3-state Potts model on the kagome lattice, with J₁, J₂, J₃′ and J₄

The infinite kagome lattice consists of the integer points (x, y) with x and y not both even, with metric R² = x² + xy + y². Each site has one of 3 colours s, and H = Σ J δ(sᵢ, sⱼ), counting each pair once, with couplings labelled by symmetry class.

class | R² | example | pairs per site
1 | 1 | (1,0) to (0,1) | 2
2 | 3 | (−1,0) to (0,1) | 2
3′ | 4 | (−1,0) to (1,0), no site at its midpoint | 1
4 | 7 | (3,0) to (0,1) | 4

Bound the ground-state energy per site, E₀, for (J₁, J₂, J₃′, J₄) = (−10, 1, 2, 1), (12, 1, 1, −1) and (−3, 1, 1, 1).

With spatial averages P = ⟨δ(sᵢ, sⱼ)⟩, the energy per site is E = 2J₁P₁ + 2J₂P₂ + J₃′P₃′ + 4J₄P₄. An inequality that holds in every state of a small cluster can be averaged over all the cluster's symmetry images. That makes it a linear constraint on these moments in any configuration, periodic or not. Below, a, b, c, … are the values on a cluster's sites, in order, and brackets give the classes of their pairs. Each step adds a constraint that the last optimum violates, and minimizes E again. The steps were picked from a wider search, with the final certificate known.

For (−10, 1, 2, 1), E = −20P₁ + 2P₂ + 2P₃′ + 4P₄. Term by term, E ≥ −20 at the moments (P₁, P₂, P₃′, P₄) = (1, 0, 0, 0).
On the triangle a (1,0), b (−1,1), c (0,1) [ac, bc in class 1; ab in 2], weights 1, 1, −1 give ⟨Σ N²⟩ = 3 − 4P₁ + 2P₂ ≥ 1, or L₁ = 1 − 2P₁ + P₂ ≥ 0. Here N is the total weight of the sites of one colour, and 3 integers with a given sum have the least Σ N² when as equal as possible. It was −1 at the last optimum; now linear programming gives E ≥ −18 at (1, 1, 0, 0).
On the triangle a (−1,0), b (0,1), c (1,1) [bc in 1; ab in 2; ac in 4], weights 1, −1, 1 give ⟨Σ N²⟩ = 3 − 2P₁ − 2P₂ + 2P₄ ≥ 1, or L₂ = 1 − P₁ − P₂ + P₄ ≥ 0. It was −1; now E ≥ −14 at (1, 1, 0, 1).
On (−1,0), (1,0), (0,1) [bc in 1; ac in 2; ab in 3′], weights 1, 1, −1 give ⟨Σ N²⟩ = 3 − 2P₁ − 2P₂ + 2P₃′ ≥ 1, or L₃ = 1 − P₁ − P₂ + P₃′ ≥ 0. It was −1; now E ≥ −38/3 at (2/3, 1/3, 0, 0).
On (0,1), (1,1), (2,1) [ab, bc in 1; ac in a further class 3, with R² = 4], weights 1, −1, 1 give ⟨Σ N²⟩ = 3 − 4P₁ + 2P₃ ≥ 1, or 1 − 2P₁ + P₃ ≥ 0. On a (3,0), b (0,1), c (1,1), d (1,3) [bc in 1; ac in 2; cd in 3; ab, ad, bd in 4], weights 1, 1, −1, 1 give ⟨Σ N²⟩ = 4 − 2P₁ − 2P₂ + 6P₄ − 2P₃ ≥ 1+1, or 1 − P₁ − P₂ + 3P₄ − P₃ ≥ 0. Adding these two cancels P₃ and leaves L₄ = 2 − 3P₁ − P₂ + 3P₄ ≥ 0. It was −1/3; now E ≥ −25/2 at (3/4, 1/2, 1/4, 1/4).
The certificate is E + 25/2 = 7L₁ + (5/2)L₂ + 2L₃ + (1/2)L₄, in which no term is negative. From above, a search of periodic cells suggests colour 1 at (1,−2), (0,−1), (1,−1), (2,−1), (−1,0), (1,0), (−2,1), (−1,1), (0,1), (1,1), (−1,2), (3,3); colour 2 at (3,−2), (7,0), (6,1), (7,1), (1,2), (−1,3), (0,3), (1,3), (2,3), (1,4), (0,5), (1,5); otherwise colour 3, with periods (4,4), (−4,8) (36-site 2√3×2√3 cell). Per cell 54 of 72, 36 of 72, 9 of 36 and 36 of 144 pairs are alike, which matches the optimum, so E₀ = −25/2.
Relative to the ordering energy (a uniformly random configuration’s energy minus this one’s), −4 + 25/2 = 17/2, the gap went 88%, 65%, 18%, 2.0%, 0, and dropping one constraint reopens it to 73% (L₁), 9.8% (L₂), 18% (L₃) or 2.0% (L₄). For general couplings the multipliers are (−2J₁ − J₃′ − 4J₄)/2 on L₁, (−6J₁ − 12J₂ − 9J₃′ − 20J₄)/4 on L₂, J₃′ on L₃ and (2J₁ + 4J₂ + 3J₃′ + 12J₄)/4 on L₄. Varying J₃′ alone, the proof holds for 4/3 ≤ J₃′ ≤ 28/9. Below 4/3 the structure is beaten by colour 1 everywhere, with moments (1, 1, 1, 1).

For (12, 1, 1, −1), E = 24P₁ + 2P₂ + P₃′ − 4P₄. With L₁ to L₄, E ≥ −4 at (0, 0, 0, 1).
On (1,−1), (3,0), (0,1) [ac in 2; ab, bc in 4], weights 1, −1, 1 give ⟨Σ N²⟩ = 3 + 2P₂ − 4P₄ ≥ 1, or L₅ = 1 + P₂ − 2P₄ ≥ 0. It was −1; now E ≥ −2 at (0, 0, 0, 1/2).
On a (−1,0), b (1,0), c (−1,1), d (0,1) [ac, bd, cd in 1; ad, bc in 2; ab in 3′], unit weights give ⟨Σ N²⟩ = 4 + 6P₁ + 4P₂ + 2P₃′ ≥ 4+1+1, or L₆ = −1 + 3P₁ + 2P₂ + P₃′ ≥ 0. It was −1, but (0, 1/2, 0, 3/4) still reaches −2.
On (−1,−1), (1,0), (0,1) [bc in 1; ab, ac in 4], weights −1, 1, 1 give ⟨Σ N²⟩ = 3 + 2P₁ − 4P₄ ≥ 1, or L₇ = 1 + P₁ − 2P₄ ≥ 0. It was −1/2; now E ≥ −1 at (0, 0, 1, 1/2).
On a (−1,0), b (1,0), c (0,1), d (1,1) [bc, bd, cd in 1; ac in 2; ab in 3′; ad in 4], weights −1, 1, 1, 1 give ⟨Σ N²⟩ = 4 + 6P₁ − 2P₂ − 2P₃′ − 2P₄ ≥ 1+1, or L₈ = 1 + 3P₁ − P₂ − P₃′ − P₄ ≥ 0. It was −1/2, but (0, 1/2, 0, 1/2) still reaches −1.
On a (0,−1), b (−1,0), c (1,0), d (−1,1), e (0,1), with [ab] for δ(a, b), add these lines, whose means follow the arrows:
  2([ab] + [bd] + [ce] + [de]) → 8P₁
  2[be] + [ac] + [ad] + [cd] → 5P₂
  2([ae] + [bc]) → 4P₃′
Over 3⁵ states the least sum is 3, so L₉ = −3 + 8P₁ + 5P₂ + 4P₃′ ≥ 0. It was −1/2; now E ≥ −2/5 at (0, 3/5, 0, 2/5).
On the regular hexagon a (0,−1), b (1,−1), c (−1,0), d (1,0), e (−1,1), f (0,1), add:
  2([ab] + [ac] + [bd] + [ce] + [df] + [ef]) → 12P₁
  [ad] + [ae] + [bc] + [bf] + [cf] + [de] → 6P₂
  2([af] + [be] + [cd]) → 6P₃′
Over 3⁶ states the least sum is 4, so L₁₀ = −2 + 6P₁ + 3P₂ + 3P₃′ ≥ 0. It was −1/5; now E ≥ −1/3 at (0, 1/3, 1/3, 1/3).
The certificate is E + 1/3 = L₆ + 4L₈ + (4/3)L₁₀ + P₁. Take colour 1 where 2x + y ≡ 0, 2 mod 4; colour 2 for 1; otherwise colour 3 (6-site cell). Per cell 0 of 12, 4 of 12, 2 of 6 and 8 of 24 pairs are alike, which matches the optimum, so E₀ = −1/3.
Relative to the ordering energy, 23/3 + 1/3 = 8, the gap went 46%, 21%, 21%, 8.3%, 8.3%, 0.83%, 0, and dropping one constraint reopens it to 8.3% (L₈) or 0.83% (L₁₀). Dropping just L₆ costs nothing. The simpler choice of colour 1 at (0,1); colour 2 at (1,1); otherwise colour 3, with periods (2,0), (0,2) (3-site cell) has moments (0, 0, 1, 0), so the certificate's nonzero term is L₁₀ = 1, and it lies (4/3)·1 = 4/3 above the lower bound.

For (−3, 1, 1, 1), E = −6P₁ + 2P₂ + P₃′ + 4P₄. With L₁ to L₁₀, E ≥ −16/5 at (3/5, 1/5, 0, 0).
On a (1,−2), b (−1,−1), c (0,−1), d (1,−1), e (2,−1), f (−1,0), g (1,0), k (−2,1), l (−1,1), m (0,1), o (1,1), p (−1,2), add:
  −([ac] + [ad] + [bc] + [bf] + [de] + [eg] + [fk] + [go] + [kl] + [lp] + [mo] + [mp]) − 2([cd] + [cf] + [dg] + [fl] + [gm] + [lm]) → −24P₁
  2([ab] + [ae] + [bk] + [eo] + [kp] + [op]) + [cg] + [cl] + [df] + [dm] + [fm] + [gl] → 18P₂
  [al] + [am] + [bg] + [bm] + [co] + [cp] + [dk] + [dp] + [ef] + [el] + [fo] + [gk] → 12P₄
Over 3¹² states the least sum is −10, so L₁₁ = 5 − 12P₁ + 9P₂ + 6P₄ ≥ 0. It was −2/5; now E ≥ −37/12 at (5/8, 1/4, 0, 1/24).
On a cluster of 12 sites, optimized weights (not listed), checked on all 3¹² states, give L₁₂ = 23 − 40P₁ − 5P₂ + 15P₃′ + 38P₄ ≥ 0. It was −5/3; now E ≥ −107/36 at (5/8, 1/4, 1/9, 1/24).
On the sites of L₁₁, add:
  −2([ac] + [ad] + [bc] + [bf] + [de] + [eg] + [fk] + [go] + [kl] + [lp] + [mo] + [mp]) − 3([cd] + [cf] + [dg] + [fl] + [gm] + [lm]) → −42P₁
  3([ab] + [ae] + [bk] + [eo] + [kp] + [op]) + 2([cg] + [cl] + [df] + [dm] + [fm] + [gl]) → 30P₂
  −2([cm] + [dl] + [fg]) → −6P₃′
  2([al] + [am] + [bg] + [bm] + [co] + [cp] + [dk] + [dp] + [ef] + [el] + [fo] + [gk]) → 24P₄
Over 3¹² states the least sum is −18, so L₁₃ = 3 − 7P₁ + 5P₂ − P₃′ + 4P₄ ≥ 0. It was −5/72; now E ≥ −306/103 at (190/309, 71/309, 16/309, 16/309).
The certificate is E + 306/103 = (24/103)L₁ + (23/103)L₁₁ + (7/103)L₁₂ + (2/103)L₁₃. Take colour 1 where 4x − y ≡ 0, 1, 2, 5, 6, 20, 21 mod 24; colour 2 for 8, 9, 12, 13, 14, 17, 18; otherwise colour 3 (36-site cell). Per cell 44 of 72, 16 of 72, 0 of 36 and 16 of 144 pairs are alike, and the moments are (11/18, 2/9, 0, 1/9), so −306/103 ≤ E₀ ≤ −25/9. The gap, (23/103)·(1/3) + (7/103)·(5/3) + (2/103)·(5/18) = 179/927, comes from L₁₁ = 1/3, L₁₂ = 5/3 and L₁₃ = 5/18. The search did not close it.
Relative to the ordering energy, 1/3 + 25/9 = 28/9, the gap went 14%, 9.8%, 6.3%, 6.2%, and dropping one constraint widens it to 7.7% (L₁), 6.9% (L₁₁), 9.8% (L₁₂) or 6.3% (L₁₃). The simpler choice of colour 1 where 4x − y ≡ 0, 1, 2, 5, 6, 16, 17 mod 20; colour 2 for 3, 7, 11, 15, 19; otherwise colour 3 (30-site cell) has moments (8/15, 2/15, 1/15, 1/30), so the certificate's nonzero terms are L₁ = 1/15 and L₁₂ = 49/15, and it lies (24/103)·(1/15) + (7/103)·(49/15) = 367/1545 above the lower bound.

The searches whose results were kept took 2 s.